Two-sided bounds on the ionization energies of F₂BH

F₂BH is planar (yz), with B–H in that order along the twofold axis z. It has B–F = 1.32 Å, B–H = 1.20 Å and ∠FBH = 121°. Ĥ is the Coulomb Hamiltonian of 10 electrons (14 more are frozen) in 9 orbitals: 5a₁² 1b₁² 1a₂² 4b₂² 6a₁² of Hartree–Fock (RHF) in cc-pVDZ, and the 4 virtual combinations closest to the STO-3G space. Its rounded integrals define a finite-basis problem, not the continuum one. Energies are in eV, with totals counted from E(RHF) = −224.266 Eh. The Fock levels are 5a₁ −20.27 (70% on F), 1b₁ −19.45 (85% on F), 1a₂ −17.97 (100% on F), 4b₂ −17.77 (100% on F), 6a₁ −15.12 (44% on H), 2b₁ 6.41 (85% on B), 7a₁ 14.55 (61% on B), 5b₂ 17.71 (73% on B) and 8a₁ 19.28 (60% on B). Percentages are uncertified weights of orbitals on sets of like atoms and, below, of vectors in excitations i → a of the RHF determinant (only the largest are listed).

ψ is the lowest of 1380 ¹A₁ states (in C₂v). Bound the vertical ionization energies I₁ ≤ I₂ ≤ …, counted within each symmetry, to ²A₁, ²B₂ and ²A₂ states of F₂BH⁺ in the same orbitals, with trial spaces of up to n + 1 holes and n particles (1h, 2h1p, …) and sharp floors under higher levels. Bounds are rounded outwards. Widths are taken from the printed bounds; other table entries, intermediate steps and diagnostics use unrounded values.

As exceptions, the intervals for I + ε and comparisons between bounds come from the printed numbers. In the tables, the Ritz value θ₁ is an upper bound, and so is rounded up.

A converged Temple bound fixes ψ's energy at −0.7707. Counted from there, Ritz values θ_j are upper bounds on I_j. Let W be the Gram matrix of their residuals, with W₁₁ = σ₁². Let β_m be level m + 1, rounded down after an untimed diagonalization and proved by a Cholesky factorization, so that I_(m+1) ≥ β_m. If θ_m < β_m, the eigenvalues of the m×m matrix θ_j δ_jk − W_jk/√((β_m − θ_j)(β_m − θ_k)) are lower bounds on I₁ to I_m (Lehmann; Temple for m = 1).

²A₁ has 2224 states, beginning with 96% 6a₁ hole, 91% 5a₁ hole, 89% 1b₁ 6a₁ → 2b₁ and 36% 1a₂ 4b₂ → 2b₁, and β₁ = 19.04, β₂ = 27.86 and β₃ = 29.21. The bare 6a₁ hole has θ = 15.121 + 0.771, and 35% of its variance is from 2h1p terms; its largest part is 10% 1a₂ 4b₂ 6a₁ → 2b₁ 8a₁. At 2h1p, θ₁ = 15.449, θ₂ = 19.717, W₁₁ = 23.82, W₂₂ = 29.29 and |W₁₂| = 1.478. Temple gives I₁ ≥ 15.449 − 23.82/(19.04 − 15.449) ≈ 8.81. For m = 2 the diagonal is 15.449 − 23.82/12.411 = 13.53 and 19.717 − 29.29/8.143 = 16.12, and the coupling 1.478/√(12.411×8.143) = 0.147, so I₁ ≥ 13.52 and I₂ ≥ 16.12.
space | size | ms | θ₁ | σ₁ | I₁ ≥ (m = 1) | I₁ ≥ (m = 2) | I₁ ≥ (m = 3) | I₂ without β₁
1h | 2 | 9 | 15.90 | 5.69 | 5.62 | 10.42 | – | [14.60, 21.05]
2h1p | 28 | 15 | 15.45 | 4.88 | 8.81 | 13.52 | −75.36 | [16.12, 19.72]
3h2p | 204 | 15 | 14.98 | 1.37 | 14.50 | 14.82 | 14.83 | [18.79, 19.09]
4h3p | 734 | 59 | 14.950 | 0.402 | 14.909 | 14.936 | 14.938 | [19.005, 19.047]
5h4p | 1490 | 400 | 14.9478 | 0.0792 | 14.9462 | 14.9472 | 14.9473 | [19.0405, 19.0421]
At 2h1p, m = 2 is 3.4 times as tight as Temple. At 2h1p, m = 3 is 14 times looser than Temple.

²B₂ has 2200 states, beginning with 93% 4b₂ hole, 89% 1a₂ 6a₁ → 2b₁, 86% 1a₂ 6a₁ → 2b₁ and 48% 1b₁ 4b₂ → 2b₁, and β₁ = 26.52, β₂ = 27.64 and β₃ = 29.31. The bare 4b₂ hole has θ = 17.773 + 0.771, and 58% of its variance is from 2h1p terms; its largest part is 15% 5a₁ 1a₂ → 2b₁. At 2h1p, Temple gives I₁ ≥ 17.103 − 5.271²/(26.52 − 17.103) ≈ 14.15.
space | size | ms | θ₁ | σ₁ | I₁ ≥ (m = 1) | I₁ ≥ (m = 2) | I₁ ≥ (m = 3)
1h | 1 | 5 | 18.55 | 8.53 | 9.41 | – | –
2h1p | 26 | 15 | 17.11 | 5.27 | 14.15 | −456 | –
3h2p | 200 | 18 | 16.55 | 1.71 | 16.24 | 16.27 | 16.31
4h3p | 725 | 59 | 16.509 | 0.590 | 16.473 | 16.477 | 16.481
5h4p | 1475 | 410 | 16.5049 | 0.113 | 16.5036 | 16.5037 | 16.5038
6h5p | 2000 | 1300 | 16.5049 | 0.0197 | 16.5047 | 16.5047 | 16.5047
At 3h2p, m = 3 is 1.3 times as tight as Temple. At 2h1p, m = 2 is 160 times looser than Temple.

²A₂ has 2196 states, beginning with 93% 1a₂ hole, 88% 4b₂ 6a₁ → 2b₁, 92% 4b₂ 6a₁ → 2b₁ and 91% 5a₁ 4b₂ → 2b₁, and β₁ = 25.94, β₂ = 26.85 and β₃ = 30.25. The bare 1a₂ hole has θ = 17.970 + 0.771, and 59% of its variance is from 2h1p terms; its largest part is 22% 1b₁ 1a₂ → 2b₁. At 2h1p, Temple gives I₁ ≥ 17.282 − 5.379²/(25.94 − 17.282) ≈ 13.94.
space | size | ms | θ₁ | σ₁ | I₁ ≥ (m = 1) | I₁ ≥ (m = 2) | I₁ ≥ (m = 3)
1h | 1 | 5 | 18.75 | 8.53 | 8.63 | – | –
2h1p | 25 | 14 | 17.29 | 5.38 | 13.94 | – | 7.03
3h2p | 201 | 17 | 16.69 | 1.74 | 16.36 | 16.38 | 16.46
4h3p | 721 | 60 | 16.654 | 0.641 | 16.608 | 16.612 | 16.622
5h4p | 1475 | 410 | 16.6490 | 0.115 | 16.6474 | 16.6476 | 16.6479
6h5p | 1995 | 1100 | 16.6489 | 0.0242 | 16.6487 | 16.6487 | 16.6487
At 5h4p, m = 3 is 1.5 times as tight as Temple. At 2h1p, m = 3 is 3.1 times looser than Temple.

The best bounds, including those from β, compare with Koopmans' theorem (ε is the Fock level, as rounded) as follows, for the distinct tabulated levels enclosed to within 2 eV:
state | largest part | I | width/I | Koopmans' −ε | I + ε
1 ²A₁ | 96% 6a₁ hole | [14.9473, 14.9478] | 0.0033% | 15.12 | [−0.1727, −0.1722]
1 ²B₂ | 93% 4b₂ hole | [16.5047, 16.5049] | 0.0012% | 17.77 | [−1.2653, −1.2651]
1 ²A₂ | 93% 1a₂ hole | [16.6487, 16.6489] | 0.0012% | 17.97 | [−1.3213, −1.3211]
2 ²A₁ | 91% 5a₁ hole | [19.0405, 19.0421] | 0.0084% | 20.27 | [−1.2295, −1.2279]